Delsarte–Yudin bounds for 21 particles on the sphere S² with the flat-topped repulsion exp(−r⁸)

N = 21 classical particles lie on the unit sphere in ℝ³, and r is the chord between two. The energy E sums exp(−r⁸) over all 210 pairs, and E₀ is its minimum. Particles may coincide.

Bounds are rounded outwards (lower ones down, upper ones up). Gaps and the slack on the trial come from the printed bounds, and shares of the slack are rounded so that they add up.

Write exp(−r⁸) as f(t), with t = x·y = 1 − r²/2. The zonal polynomials of S² are P₁ = t, P₂ = (3t² − 1)/2, P₃ = (5t³ − 3t)/2, P₄ = (35t⁴ − 30t² + 3)/8, P₅ = (63t⁵ − 70t³ + 15t)/8, … By the addition theorem, each structure factor S_k = 1 + (2/21) Σ_pairs P_k(t) is a sum of squares. For h = Σ c_k P_k,
E = 220.5 c₀ − 10.5 h(1) + Σ_pairs (f − h) + 10.5 Σ_(k≥1) c_k S_k,
so E₀ ≥ 220.5 c₀ − 10.5 h(1) if h ≤ f and c₁, c₂, … ≥ 0. Numerically f = 0.227 + 0.514 P₁ + 0.446 P₂ + 0.128 P₃ − 0.159 P₄ − 0.221 P₅ − 0.0867 P₆ + … The negative P₄ term rules out h = f.

Linear programs find h, and interval arithmetic proves h ≤ f. The dual optimum (uncertified) gives a particle w partners at each contact point t, and its first negative S_k shows the least degree worth trying next. Up to degree 1 nothing beats h = 0 noticeably.
degree | t (w) with w ≥ 0.01 | f(t) | lower bound | next S_k ≤ −0.002 (k ≤ 30) | seconds
2 | −1 (5), 0.263 (15) | <10⁻¹², 0.009 | 1.4 | S₃ = −9.2 | 0.05
3 | −0.682 (8.1), 0.304 (10.7), 1 (1.3) | <10⁻¹², 0.023, 1 | 15.85 | S₄ = −0.46 | 0.05
4 | −0.69 (7.9), 0.29 (10.8), 1 (1.3) | <10⁻¹², 0.017, 1 | 15.93 | S₇ = −1.7 | 0.06
7 | −0.74 (6), −0.418 (2.4), 0.305 (10.3), 1 (1.3) | <10⁻¹², <10⁻¹², 0.024, 1 | 16.50 | S₁₇ = −0.91 | 0.04
17 | −0.755 (5.2), −0.578 (1.4), −0.402 (1.9), 0.306 (10.2), 1 (1.3) | <10⁻¹², <10⁻¹², <10⁻¹², 0.024, 1 | 16.54 | S₂₇ = −0.37 | 0.06
27 | −0.758 (5.2), −0.532 (1.8), −0.403 (1.5), 0.306 (10.2), 1 (1.3) | <10⁻¹², <10⁻¹², <10⁻¹², 0.024, 1 | 16.54 | – | 0.1

The best of 300 descents puts the particles on 8 sites, to within r = 0.02: 5 sites holding 3 and 3 sites holding 2. Between sites t runs from −0.805 to 0.293. Its S_k start 0.17, 0.21, 0.051, 2.4, 8.0, 2.0. Its verified energy gives 16.54 ≤ E₀ ≤ 18.87. Relative to the upper bound, the gap is 93% at degree 2, 16% at 3, 16% at 4, 13% at 7, 12% at 17 and 12% at 27.

A short certificate is exactly
h = 0.1221 + 0.326 P₁ + 0.311 P₂ + 0.2 P₃ + 0.04 P₇,
with h ≤ f proved on 14 subintervals. It has h(1) = 0.9991 against f(1) = 1, so E₀ ≥ 16.43. Its slack on the trial is 2.44. From unrounded values, the S_k supply 63.9% of that, including S₁ (23.8%), S₂ (27.8%), S₃ (4.4%) and S₇ (7.9%). The table shares out the rest, assigning the trial's pairs to the nearest local minimum of f − h.
t | P₁, P₂, P₃, P₇ | f | h | pairs | share of slack
−0.742 | −0.742, 0.326, 0.092, 0.002 | <10⁻¹² | −4×10⁻⁵ | 54 | 3.1%
−0.421 | −0.421, −0.234, 0.445, −0.038 | <10⁻¹² | −0.0005 | 27 | 0.8%
0.305 | 0.305, −0.36, −0.387, −0.216 | 0.0239 | 0.0235 | 111 | 31.5%
1 | 1, 1, 1, 1 | 1.0000 | 0.9991 | 18 | 0.7%

The same h gives E₀ ≥ 0.06105N² − 0.49955N for every N.
N | lower | trial's sites × occupancy | upper
19 | 12.54 | 1×3 + 8×2 | 14.13
20 | 14.42 | 2×3 + 7×2 | 16.35
21 | 16.43 | 5×3 + 3×2 | 18.87
22 | 18.55 | 6×3 + 2×2 | 20.96
23 | 20.80 | 7×3 + 1×2 | 23.07

Must particles come close? If all pairs have r ≥ r₀, h ≤ f is only needed there, and degree 30 gives E ≥ 16.96 for r₀ = 0.1, E ≥ 18.73 for r₀ = 0.2 and E ≥ 21.14 for r₀ = 0.3. The last exceeds the upper bound, so every ground state has a pair with r < 0.3.